Partition function of an Ising spin glass on a bipyramid over a 10-gon

Spins σ = ±1 on sites a to l have H = −ΣJσσ′ over 30 bonds.
J = 1: ac, ad, aj, ak, cl, de, fl, gl, hi, ij, jk, jl
J = −1: ab, ae, af, ag, ah, ai, bc, bk, bl, cd, dl, ef, el, fg, gh, hl, il, kl
Bound ln Z at kT = 2.

Bounds are rounded outwards (lower ones down, upper ones up), and the gaps between them come from the printed numbers.

As a trial state, keep only the tree ab, aj, ak, bc, cl, dl, ef, el, gh, hl, il. Correlations multiply along it, with t = tanh(1/2) = 0.4621, so the other bonds' J⟨σσ⟩ are: ac via b, t²; ad via bcl, −t⁴; ae via bcl, t⁴; af via bcle, −t⁵; ag via bclh, −t⁵; ah via bcl, t⁴; ai via bcl, t⁴; bk via a, t²; bl via c, t²; cd via l, t²; de via l, t²; fg via elh, −t⁴; fl via e, t²; gl via h, t²; hi via l, t²; ij via lcba, −t⁵; jk via a, t²; jl via abc, t⁴; kl via abc, −t⁴. Gibbs–Bogoliubov adds (9t² + t⁴ − 3t⁵)/T to 12 ln 2 + 11 ln cosh(1/2), so ln Z ≥ 10.591. Retuning the tree's correlations gives 11.506, with bc moving most, to −0.92.

If a random tree contains each bond with probability ρ, then H is the mean of tree models with couplings J/ρ, and convexity bounds ln Z from above. With the three trees
ak, bl, cl, dl, el, fg, fl, hl, ij, il, kl
ab, ac, af, ah, ai, ak, de, el, gl, jk, jl
ad, ae, ag, aj, bc, bk, cd, dl, ef, gh, hi
equally likely, ln Z ≤ 12 ln 2 + 9 ln cosh(3/2) + 2 ln cosh(3/4) ≤ 16.534. Over all 2,620,860 spanning trees, ρ is the effective resistance: about 0.34 on ab, ac, ad, ae, af, ag, ah, ai, aj, ak, bl, cl, dl, el, fl, gl, hl, il, jl, kl; 265/627 on bc, bk, cd, de, ef, fg, gh, hi, ij, jk. The unrounded values give 16.417.

Any n sites can hold Σρ ≤ n − 1, and within that limit the best ρ evens out |J|/ρ. The densest part is the whole graph, with Σ|J| = 30 for eleven tree bonds. So ln Z ≤ 12 ln 2 + 11 ln cosh(15/11) ≤ 16.390, whatever the signs.

Splitting Z by the relative signs of some spins merges them into one, which feels the sum of their fields. Each line bounds one branch's ln Z with its own best ρ, after any constant ΣJσσ′/T among the merged spins.
a = l: field −2b + 2c − 2e − 2h − 2i + 2j; 11 ln 2 + 3 ln cosh(4/3) + 2 ln cosh(5/4) + 3 ln cosh(1) + 2 ln cosh(3/4) ≤ 12.8361
a = −l: field 2d − 2f − 2g + 2k; 11 ln 2 + 2 ln cosh(5/4) + 3 ln cosh(1) + 2 ln cosh(3/4) + 3 ln cosh(2/3) ≤ 11.3365
a = l = j: field −2b + 2c − 2e − 2h − i + k; 1 + 10 ln 2 + 2 ln cosh(5/4) + 5 ln cosh(1) + 2 ln cosh(3/4) ≤ 11.889
a = l = −j: field −2b + 2c − 2e − 2h − 3i − k; −1 + 10 ln 2 + 2 ln cosh(3/2) + 2 ln cosh(5/4) + 3 ln cosh(1) + 2 ln cosh(3/4) ≤ 10.732
a = −l = j: field 2d − 2f − 2g + i + 3k; 10 ln 2 + ln cosh(3/2) + 2 ln cosh(5/4) + 2 ln cosh(1) + 4 ln cosh(3/4) ≤ 10.960
a = −l = −j: field 2d − 2f − 2g − i + k; 10 ln 2 + 2 ln cosh(5/4) + 2 ln cosh(1) + 2 ln cosh(3/4) + 3 ln cosh(2/3) ≤ 10.210
The table sums Z over these branches and those of further splits, giving each its own retuned tree for the lower bound. The spins are picked greedily for the upper bound, in an untimed search. Gaps are relative to ln Z − 12 ln 2, which by enumeration is 3.591.
spins merged | ln Z ≥ | ln Z ≤ | gap | time
al | 11.655 | 13.038 | 39% | 0.1 s
alj | 11.708 | 12.529 | 23% | 0.2 s
aljg | 11.784 | 12.397 | 17% | 0.3 s
aljge | 11.836 | 12.175 | 9.4% | 0.6 s
aljgeb | 11.863 | 12.070 | 5.8% | 0.9 s
aljgebc | 11.879 | 11.963 | 2.3% | 1 s
aljgebch | 11.908 | 11.909 | 0.028% | 0.2 s

Of 20 rings of 3 bonds, 10 are frustrated; of 65 rings of 4 bonds, 32 are frustrated. Enumeration gives the levels −18 (×6), −14 (×46), −10 (×220), −6 (×670), … and ln Z = 11.909. Bethe's choice ρ = 1 gives 11.921, which the bounds already show to be too high. At other temperatures, without branching, ln Z is bounded as follows.
T | tree ≥ | exact | reweighted ≤
8 | 8.42 | 8.55 | 8.95
4 | 8.88 | 9.25 | 10.70
1 | 19.65 | 19.93 | 30.75
1/2 | 37.40 | 37.79 | 60.70